Making a bootstrap see the offset charge of two capacitively coupled Josephson junctions

Superconducting islands 1 and 2 and the ground, 0, are joined by the junctions 1–0 and 2–0. A junction of the default area, 1, has capacitance C and Josephson energy 0.25, in units of e²/2C. A further capacitance C joins 1–2. H = 4(n − g)ᵀc⁻¹(n − g) + V, where c is the capacitance matrix in units of C, nⱼ = −i ∂/∂φⱼ counts Cooper pairs, with no cut-off, the offset charges are g = (0.4, 0.5), and
  V = −0.25 cos φ₁ − 0.25 cos φ₂.
Bound the ground energy E₀.

Bounds, including those on the charging energy, ε and the shift, are rounded outwards (lower ones down, upper ones up). Gaps and percentages come from the printed numbers.

Here c = [2, −1; −1, 2], so the charging energy at g = 0 is (8n₁² + 8n₁n₂ + 8n₂²)/3. With the offsets it is (200n₁² + 200n₁n₂ + 200n₂² − 260n₁ − 280n₂ + 122)/75. With uⱼ = exp(iφⱼ), n − g has the same commutators as n, so squares alone can't prove more than the ground energy at g = 0. But charges are integers, which makes each of these products P nonnegative:
  n₁(n₁ − 1), n₂(n₂ − 1), (n₁ + n₂)(n₁ + n₂ − 1), (n₁ − n₂)(n₁ − n₂ + 1)

Subtracting
  0.8n₁(n₁ − 1) + 1.5n₂(n₂ − 1)
leaves the charging energy (280n₁² + 400n₁n₂ + 175n₂² − 400n₁ − 335n₂ + 244)/150, which is at least 0.5483 for all real n. Its offset can only raise the energy, so E₀ ≥ 0.5483 + min ε, where ε is the local energy of any exp F under (56n₁² + 80n₁n₂ + 35n₂²)/30 + V. Take
  F = 0.11 cos φ₁ + 0.17 cos φ₂
  ∂₁F = −0.11 sin φ₁
  ∂₂F = −0.17 sin φ₂
  ε = (−16891 − 26800 cos φ₁ − 31000 cos φ₂ + 6776 cos 2φ₁ + 14960 cos(φ₁ + φ₂) − 14960 cos(φ₁ − φ₂) + 10115 cos 2φ₂)/600000
A sum of squares proves ε ≥ −0.13, so E₀ ≥ 0.4183. On the charge states (−1, 1), (0, 0), (0, 1), (1, 0), (1, 1),
  H = [302/75, 0, −0.125, 0, 0; 0, 122/75, −0.125, −0.125, 0; −0.125, −0.125, 0.56, 0, −0.125; 0, −0.125, 0, 62/75, −0.125; 0, 0, −0.125, −0.125, 182/75],
and the vector (0.04, 0.12, 1, 0.08, 0.07) gives E₀ ≤ 0.5313.

Level L imposes ⟨O†O⟩ ≥ 0 on products of up to L of V's exponentials, or up to L − 1 and one charge, and ⟨O†PO⟩ ≥ 0 on products of up to L − 1. The duals are checked exactly. The gap is the distance to the best upper bound, relative to the shift E₀(g) − E₀(0) ≈ 0.551.

L | free moments | lower bound without P | with P | gap | seconds
1 | 15 | −0.049 | 0.450 | 0.14 | 0.02
2 | 67 | −0.02343 | 0.52710 | 6.5×10⁻⁴ | 0.1
3 | 167 | −0.0233816 | 0.5274584 | 2.9×10⁻⁶ | 2

A trial state with all |nⱼ| ≤ 15 gives E₀ ≤ 0.5274600. At g = 0, the last bound without P and a similar trial state put E₀(0) in [−0.0233816, −0.0233815], so the shift lies in [0.5508399, 0.5508416]. At level 2 the heaviest term with P is about 1.5 O†PO, with P = n₂(n₂ − 1) and O ≈ 1 + 0.1u₁, rounded to tenths and without any smaller terms.

kept at level 2 (selected cases) | lower bound | part of the full gain
no P | −0.0235 | 0%
only ⟨P⟩ ≥ 0 | 0.5099 | 96.9%
only single islands' P | 0.5270 | 99.98%
only P = n₁(n₁ − 1) | 0.2897 | 56.9%
only P = n₂(n₂ − 1) | 0.4383 | 83.9%
only P = (n₁ + n₂)(n₁ + n₂ − 1) | −0.0040 | 3.5%
everything | 0.5271 | 100%

The last optimum without P has ⟨n⟩ = g, and its least ⟨P⟩ is ⟨n₂(n₂ − 1)⟩ = −0.25, which no integer charge allows.

As the first offset varies:

g₁ | E₀, from level 2 and a trial state
0 | [0.52329, 0.52372]
0.1 | [0.49348, 0.49389]
0.2 | [0.46261, 0.46305]
0.3 | [0.47114, 0.47150]